Gap of an XYZ ferromagnet at its factorizing field on the martini lattice

Spins ½ sit on the martini lattice, a honeycomb with every second site replaced by a triangle (each triangle site has 2 triangle bonds and 1 linking bond; each lone site has 3 linking bonds). H sums a term h over the bonds: P + Q, where P projects on |↑↑⟩ − 2|↓↓⟩ and Q on the singlet. Bound the least nonzero level Δ in the limit of large tori.

All bounds are rounded outwards (lower ones down, upper ones up). The percentage width comes from the printed bounds.

In Pauli matrices, h = 1/2 − (9/20)XX′ − (1/20)YY′ − (3/20)(Z + Z′). The two uniform products of |↑⟩ ± (√2/2)|↓⟩ have zero energy, and overlap by 1/3 per site. This H also governs the second moments of a random circuit of Haar gates on sites of dimension 3.

Upper bounds. Call one ground state's spin 0 and the orthogonal spin 1. Then h gives 01 the energy 9/10 and 11 the energy 1/5, with amplitude −1/10 for 01 ↔ 10 and −√2/5 for 01 ↔ 11. Waves of a few flips become orthogonal to both ground states on large tori. One flip spread evenly over all sites costs 3 × 4/5 = 12/5. The normalized uniform waves of one flip on triangle sites, one flip on lone sites, two on triangle bonds and two on linking bonds have the matrix [[5/2,−√3/10,−2√2/5,−√2/5], [−√3/10,27/10,0,−√6/5], [−2√2/5,0,18/5,0], [−√2/5,−√6/5,0,19/5]], whose lowest level gives Δ ≤ 2.10. Bloch waves of all configurations within 1, 2, 3, 4, 5 moves of one flip (10, 29, 97, 349, 1260 per cell, 0.5 s) give 2.10, 1.95, 1.90, 1.90, 1.89, and 47.0% of the best one's weight is on single flips.

Lower bounds come from H² ≥ γH. In H², products of disjoint bonds are ≥ 0, and adjacent ones obey {h,h′} ≥ −c(h + h′), with c set by the worse parity sector of three spins:
on ↑↑↑, ↓↓↑, ↓↑↓, ↑↓↓: h + h′ = [[4,−4,0,−4], [−4,13,−5,0], [0,−5,10,−5], [−4,0,−5,13]]/10, {h,h′} = [[8,−28,40,−28], [−28,80,−65,41], [40,−65,50,−65], [−28,41,−65,80]]/100, c = 3/10
Also h² = h. So each bond is left with γ = 1 − 4 × 0.3 ≈ −0.20, which proves nothing.

Knabe's argument squares the star of bonds at each site, which counts each adjacent pair once and each h² twice. The star of 3 at triangle sites has gap (15 − √61)/10 ≥ 0.718 and the star of 3 at lone sites has gap (15 − √61)/10 ≥ 0.718. Then each bond is left with γ = 0.718 + 0.718 − 1, and Δ ≥ 0.436.
The triangles of bonds have gap 7/5. Square each instead, correct the count of h², and pay c for the adjacent pairs left over. Then the weakest bonds, the linking ones, are left with γ = 1 − 4 × 0.3 ≈ −0.20, which proves nothing.

A semidefinite program instead splits H² − γH, sharing out its nearby products and each P and Q among clusters so that every cluster's operator is ≥ 0:
clusters added | shapes so far | unknown weights | Δ ≥ | seconds
three connected sites | 3 | 8 | 0.140 | 0.04
a site with its neighbours and all their mutual bonds | 5 | 21 | 0.535 | 0.06
all connected sets of 4 | 7 | 36 | 0.535 | 0.1
all connected sets of 5 | 12 | 95 | 0.583 | 0.3
Without the products of disjoint bonds, the last row would give 0.530.

So 0.583 ≤ Δ ≤ 1.89, a width of 69% of the upper bound.